Delsarte–Yudin and Cohn–Woo three-point bounds for 26 particles on the sphere S¹⁵ with the Yukawa repulsion exp(−r)/r

N = 26 classical particles lie on the unit sphere in ℝ¹⁶, and r is the chord between two. The energy E sums exp(−r)/r over all 325 pairs, and E₀ is its minimum.

Bounds are rounded outwards (lower ones down, upper ones up). The percentages that pairs and triples leave or close come from the printed bounds.

Write exp(−r)/r as f(t), with t = x·y = 1 − r²/2. The zonal polynomials of S¹⁵ are P₁ = t, P₂ = (16t² − 1)/15, P₃ = (6t³ − t)/5, P₄ = (120t⁴ − 36t² + 1)/85, … By the addition theorem, each structure factor S_k = 1 + (1/13) Σ_pairs P_k(t) is a sum of squares. For h = Σ c_k P_k,
E = 338 c₀ − 13 h(1) + Σ_pairs (f − h) + 13 Σ_(k≥1) c_k S_k,
so E₀ ≥ 338 c₀ − 13 h(1) if h ≤ f and c₁, c₂, … ≥ 0.

Where should h touch f? The uniform moments are ⟨t^j⟩ = 0, 1/16, 0, … If S₁ to S_m vanished, a particle's 25 partners would have Σ t^j = 26⟨t^j⟩ − 1 = −1, 5/8, −1, … up to j = m. Rule m, the Gauss or Radau quadrature for these sums, puts w partners at each root t of a polynomial. As f's derivatives are nonnegative, its Hermite interpolant there is an h ≤ f. Each has c_k ≥ 0, and proves E₀ ≥ 13 Σ w f. The last column is the rule's own 1 + Σ w P_(m+1)(t), which no real configuration can make negative. All entries are calculated from the unrounded t and w.
m | polynomial | t (w) | f(t) | lower bound | S_(m+1)
1 | 25t + 1 | −1/25 (25) | 0.1639 | 53.272 | −0.62
2 | (t + 1)(64t + 1) | −1 (0.62), −0.016 (24.38) | 0.06767, 0.1687 | 54.019 | 0.46
At m = 3, 24t² + 40t + 1 has a root outside (−1, 1). Rule 2 has S₄ = 1.9, S₅ = 0.36, S₆ = 1.5, S₇ = 0.39, S₈ = 1.6, and nothing negative up to k = 14, so by duality those degrees add nothing.

For an explicit h of degree 2, round the nodes to −1, 0, 0 (doubled where h is tangent). Calculated unrounded and shown to 5 decimals, f's divided differences are
order 0: 0.06767, 0.17191, 0.17191
order 1: 0.10424, 0.20751
order 2: 0.10327
h = 0.06767 + 0.10424(t + 1) + 0.10327(t + 1)t
= 0.17191 + 0.20751t + 0.10327t²
= 0.17836 + 0.20751 P₁ + 0.09682 P₂.
Here f − h = (t + 1)t² f⁽³⁾(ξ)/6 ≥ 0, h(1) = 0.48269 and E₀ ≥ 54.01.

Could real particles follow rule 2? Call its shells A, B. The polynomials ℓ_a = Σ ℓ_ak P_k that are 1 on shell a and 0 on the others are −0.0159 − 1.0159 P₁, 1.0159 + 1.0159 P₁. Sums of their products would be uniform averages, so a pair in shell c, at t, would carry 26 Σ ℓ_ak ℓ_bk P_k(t)/n_k − ℓ_a(1)δ_bc − ℓ_b(1)δ_ac triangles with the other sides a and b, where n_k = 1, 16 counts harmonics. The table uses the unrounded t and ℓ.
ab on c | Gram determinant | count
AA on A | −4 | 0.393
AB on A | −1.031 | −0.774
BB on A | −0.001 | 25.155
AA on B | −1.031 | −0.02
AB on B | −0.001 | 0.639
BB on B | 0.999 | 22.742
The count is negative for AB on A and AA on B. The count is positive, although a negative determinant forbids the triangle, for AA on A, BB on A and AB on B.

For three distinct particles x, y, z let u = x·y, v = x·z, p = y·z − uv and q = (1 − u²)(1 − v²). The zonal polynomials of the azimuths about x become Q₀ = 1, Q₁ = p, Q₂ = (15p² − q)/14, Q₃ = (17p³ − 3pq)/14, Q₄ = (323p⁴ − 102p²q + 3q²)/224, Q₅ = (399p⁵ − 190p³q + 15pq²)/224, … Averaged over triples, M_k[i, j] = 24⟨u^i v^j Q_k⟩ + ⟨u^(i+j) (1 − u²)^k⟩ is positive semidefinite, by the same addition theorem, and the Gram determinant requires q ≥ p². A semidefinite program adds this up to total degree D, and interval arithmetic verifies its bound.
D | moments | nearest shells t (w) with w > 0.06, uncertified | lower bound | seconds
4 | 10 | −1 (0.6), −0.04 (10.4), 0.0004 (14) | 54.041 | 0.1
6 | 22 | −0.95 (0.7), −0.04 (8.3), −7×10⁻⁵ (16) | 54.074 | 0.3
8 | 40 | −1 (0.2), −0.95 (0.4), −0.32 (0.7), −0.01 (23.7) | 54.1153 | 0.5
10 | 66 | −1 (0.6), −0.19 (2.3), 0 (22.1) | 54.1188 | 1.5
12 | 101 | −1 (0.6), −0.19 (2.3), 0 (22.1) | no gain | 1.2
14 | 146 | −1 (0.6), −0.19 (2.3), 0 (22.1) | no gain | 3.8

The best of 1000 numerical descents has, numerically, 2 kinds of site (18 + 8). Its pairs lie at t = −1 (×4), −1/2 (×18), 0 (×303), where f = 0.06767, 0.1021, 0.1719. Its verified energy gives 54.1188 ≤ E₀ ≤ 54.1979. Random positions average 60.653, so the correlation energy (the amount that the upper bound saves) is 6.455. Pairs alone leave 2.8% of the correlation energy. Triples close 12.3% of that at D = 4, 30.7% at D = 6, 53.8% at D = 8, 55.8% at D = 10, 55.8% at D = 12 and 55.8% at D = 14, leaving 1.2%.

At D = 8 the gain over pairs (uncertified) falls to 15% without M₁ and 11% without M₂. It stays above 95% without any one of q ≥ p², M₀, M₃ and M₄. At D = 10, S₁ to S₄ are 0, 0.031, 0.49, 1.8 in the relaxed optimum (where 0 means under 10⁻⁴) and 0, 0.031, 0.62, 1.6 in the trial. On the trial, the certificate's slack comes from M₂ (82%), penalized triangles (10%), pairs off the contacts (8%) and smaller terms (under 1%). No pair's slack can exceed the gap, so interval bounds on it show that a ground state has every r ≥ 0.53.